A one-dimensional cluster A₂B₂ with contact forces

The real line holds two bosons A of mass 1 and two bosons B of mass 4. H = Σpᵢ²/2mᵢ + Σgᵢⱼδ(xᵢ − xⱼ) over six pairs (ħ = 1), where g(AA) = −3, g(AB) = −1 and g(BB) = −3. Is A₂B₂ stable, and where is the bottom E of its spectrum?

Decimal bounds, including those on the margin of stability, are rounded outwards (lower ones down, upper ones up). Percentages come from the printed bounds.

A pair of reduced mass μ has the cusp exp(−κ|x|), with κ = −μg: κ(AA) = 3 × 1/2 = 3/2, κ(AB) = 1 × 4/5 = 4/5 and κ(BB) = 3 × 2 = 6. So A₂ is bound at −½ × 3/2 × 3 = −9/4, AB is bound at −½ × 4/5 × 1 = −2/5 and B₂ is bound at −½ × 6 × 3 = −9.

Hall–Post: the internal kinetic energy is the sum of the pairs' relative ones with weights (mᵢ + mⱼ)/10, and each weight divides that pair's energy. That gives E ≥ −(9/4)/(1/5) − 4 × (2/5)/(1/2) − 9/(4/5) = −257/10 = −25.7000.

Barta: E is at least the least Hψ/ψ of any positive ψ. The product ψ of the six cusps cancels every δ, and decays in each gap at the rate a = Σκ of the pairs spanning it. With vᵢ = −∂ᵢ ln ψ/mᵢ, the four orderings up to reflection have
ordering | a | v | Hψ/ψ = −Σ½mv² | probability
AABB | 31/10, 16/5, 38/5 | −31/10, −1/10, −11/10, 19/10 | −961/200 − 1/200 − 121/50 − 361/50 = −289/20 | 0.5393
ABAB | 31/10, 91/10, 38/5 | −31/10, −3/2, 3/2, 19/10 | −961/200 − 9/2 − 9/8 − 361/50 = −353/20 | 0.1896
ABBA | 31/10, 91/10, 31/10 | −31/10, −3/2, 3/2, 31/10 | −961/200 − 9/2 − 9/2 − 961/200 = −1861/100 | 0.2324
BAAB | 38/5, 91/10, 38/5 | −19/10, −3/2, 3/2, 19/10 | −361/50 − 9/8 − 9/8 − 361/50 = −1669/100 | 0.0387
The least value, in ABBA, proves E ≥ −1861/100 = −18.6100. The probabilities go as 1/Πa, halved for ABBA and BAAB with no separate mirror image, and averaging with their unrounded values gives E ≤ −16.1104.

The v need not be a gradient. Squaring ∂ᵢ + mᵢvᵢ proves E ≥ −max Σ½mv² whenever the separation speeds of two neighbours, before and after their exchange, add up to at least −2g: 6 for AA, 2 for AB and 6 for BB. The optimum rounds to this, with v reversed and negated in mirror images.
ordering | v | Σ½mv²
AABB | −3.51, −0.51, −1, 2 | 16.2901
ABAB | −3.03, −1.4, 1.09, 1.89 | 16.2487
ABBA | −2.7, −1.5, 1.5, 2.7 | 16.29
BAAB | −1.87, −1.5, 1.5, 1.87 | 16.2376
In AABB, for instance, AA has 2 × 3 = 6, AB has −0.49 + 2.49 = 2 with ABAB and BB has 2 × 3 = 6. Hence E ≥ −16.2901.

For an upper bound, let the rate in a gap depend freely on the two groups that it separates: a = 3.1 for A–AB₂, 7.8 for B–A₂B, 3.6 for A₂–B₂ and 9 for AB–AB.
ordering | probability | v | Σ½mv² | contacts Σga
AABB | 0.5044 | −3.1, −0.5, −1.05, 1.95 | 14.74 | −9.3 − 3.6 − 23.4 = −36.3
ABAB | 0.2017 | −3.1, −1.475, 1.2, 1.95 | 17.48 | −3.1 − 9 − 7.8 = −19.9
ABBA | 0.2538 | −3.1, −1.475, 1.475, 3.1 | 18.31 | −3.1 − 27 − 3.1 = −33.2
BAAB | 0.0401 | −1.95, −1.2, 1.2, 1.95 | 16.65 | −7.8 − 27 − 7.8 = −42.6
The unrounded entries give E ≤ −16.1808, and sums of 3, 8 and 24 such functions, with identical particles told apart and then symmetrized, give −16.2000, −16.2261 and −16.2311 (0.94 s).

Against E ≤ −16.2311, relative gaps are 58% for Hall–Post, 15% for Barta and 0.30% for the unrounded v, whose bound is −16.2792 (10 ms). Uncertified, the optimum's multipliers (and the trial state) give probability 0.453 (0.477) to AABB, 0.294 (0.275) to ABBA and 0.210 (0.205) to ABAB, the trial state's three likeliest orderings, while ⟨δ⟩ is 1.97 (1.95) for AA, 2.02 (2.02) for AB and 6.19 (6.18) for BB.

The same bound on the fragments gives thresholds of −45/4 for A₂ + B₂, at least −10.5626 for A + AB₂, at least −3.8347 for B + A₂B and −4/5 for AB + AB. So A₂B₂ is stable, by at least 4.9811 and at most 5.0292, against A₂ + B₂.